Bounds on the charge gap of a six-site cluster with 10 bonds in the Hubbard model

The six sites have one orbital each, and the 10 bonds are 1–2–3–4–5–6, 1–3, 1–4, 2–5, 2–6 and 4–6. The Hamiltonian is H = −t Σ hᵢⱼ + U Σ nᵢ↑nᵢ↓, where hᵢⱼ = Σσ (c†ᵢσ cⱼσ + h.c.) hops along a bond. Here t = −1 and U = 12, so energies are in units of |t|.

E(N) is the lowest energy of this finite lattice model with N electrons and any spin. We bound Δ = E(7) + E(5) − 2E(6).

Bounds are rounded outwards (lower ones down, upper ones up, after a tiny safety margin that can shift even round values). Differences and percentages come from the printed numbers.

The one-electron levels are −2.372, −1 (twice), 0, 1 and 3.372, so six free electrons close a shell below a gap of 1.000.

energy | N = 5 | N = 6 | N = 7 | second difference
free electrons | −7.744 | −8.744 | −8.744 | 1.000
least interaction energy | 0 | 0 | 12 | 12
best determinant found (upper bounds) | −3.372 | −1.295 | 8.837 | 8.055
Lanczos vector (upper bounds) | −3.745 | −1.594 | 7.543 | 6.986

The Lanczos vectors have spins 1/2, 0 and 1/2. To prove Δ > 0, lower bounds on E(5) and E(7) must add up to more than 2×(−1.594) = −3.188. For each N we minimize ⟨H⟩ over moments for which ⟨A†B⟩ is a positive semidefinite matrix and ⟨A†(Σnᵢ − N)⟩ = 0, averaging over the 16 permutations of the sites that preserve H, and verify the dual solution in interval arithmetic. For N = 5 and 7 every multiplet has a member with total Sᶻ = ½, so that is fixed too. At odd N, operators that lead to an impossible sector are set to annihilate the state. Rung 0 draws A and B from 1, cᵢσ, nᵢ, nᵢ↑nᵢ↓, cᵢ↑cᵢ↓ and the spins Sᵢ, and each later rung adds a family, all together with adjoints, spin-rotated images and i ↔ j.

rung | added | most moments | seconds | E(5) ≥ | E(6) ≥ | E(7) ≥ | Δ ≥ | Δ ≤
0 | – | 49 | 0.2 | −7.745 | −8.001 | 3.255 | −1.302 | 19.800
1 | nᵢ↓cᵢ↑ on the 6 sites | 67 | 0.2 | −5.356 | −2.813 | 6.822 | 4.654 | 9.424
2 | Sᶻᵢcⱼ↑ + S⁻ᵢcⱼ↓ on the 10 bonds | 141 | 0.4 | −4.335 | −1.861 | 7.351 | 6.204 | 7.520
3 | Sᶻᵢcₖ↑ + S⁻ᵢcₖ↓ on the 5 pairs i, k two bonds apart | 189 | 0.5 | −4.142 | −1.720 | 7.458 | 6.504 | 7.238
4 | nᵢcⱼ↑ on the 10 bonds | 286 | 1.1 | −4.052 | −1.707 | 7.523 | 6.659 | 7.212
5 | c†ᵢσ cⱼσ′ and cᵢσ cⱼσ′ on the 10 bonds | 330 | 1.6 | −4.049 | −1.707 | 7.525 | 6.664 | 7.212
6 | S⁺ᵢcⱼ↓ on the 10 bonds | 416 | 2.6 | −4.011 | −1.692 | 7.533 | 6.710 | 7.182
7 | Sᵢ×Sⱼ on the 10 bonds | 429 | 3.1 | −4.011 | −1.692 | 7.533 | 6.710 | 7.182
8 | the spin-½ parts of c†cc, one factor per site, on the 16 connected triples | 741 | 18 | −3.837 | −1.660 | 7.542 | 6.893 | 7.118

Rung 1 is the first to prove Δ > 0. By the last, six electrons are favoured over both 5 and 7 for every chemical potential between −1.594 + 3.837 = 2.243 and 7.542 + 1.594 = 9.136. From rung 1 on, the interaction provably widens the free gap of 1.000. Rung 2 shows that the determinants' 8.055 is too high. The last brackets on the three energies are 0.092, 0.066 and 0.001 wide, which makes that on Δ 0.225 wide, or 3.2% of the trial states' |Δ|.

Rung 8 gives these bounds when it is told less about the sector.

rung 8 with | E(5) ≥ | E(6) ≥ | E(7) ≥ | Δ ≥ | Δ ≤
no condition on Sᶻ | −3.858 | −1.660 | 7.538 | 6.868 | 7.118
only ⟨Σnᵢ⟩ = N | −3.882 | −1.660 | 7.538 | 6.844 | 7.118

These are some of the last rung's uncertified moments, with the symmetry-averaged trial states' in brackets.

moment | N = 5 | N = 6 | N = 7
⟨n₁⟩ | 0.832 (0.821) | 1.000 (1.000) | 1.164 (1.164)
⟨n₂⟩ | 0.836 (0.858) | 1.000 (1.001) | 1.172 (1.172)
Σ⟨nᵢ↑nᵢ↓⟩ | 0.055 (0.058) | 0.124 (0.122) | 1.104 (1.104)

Around other electron numbers, rung 8 gives:

N | E(N) ≥ | E(N) ≤ | Δ ≥ | trial Δ | Δ ≤
2 | −3.950 | −3.949 | – | – | –
3 | −4.596 | −4.595 | −0.015 | −0.013 | −0.011
4 | −5.255 | −5.254 | 2.075 | 2.168 | 2.170
5 | −3.837 | −3.745 | 0.575 | 0.642 | 0.826
6 | −1.660 | −1.594 | 6.893 | 6.986 | 7.118
7 | 7.542 | 7.543 | 1.629 | 1.697 | 1.699
8 | 18.375 | 18.377 | 0.620 | 0.622 | 0.626
9 | 29.832 | 29.833 | 0.784 | 0.787 | 0.789
10 | 42.075 | 42.076 | – | – | –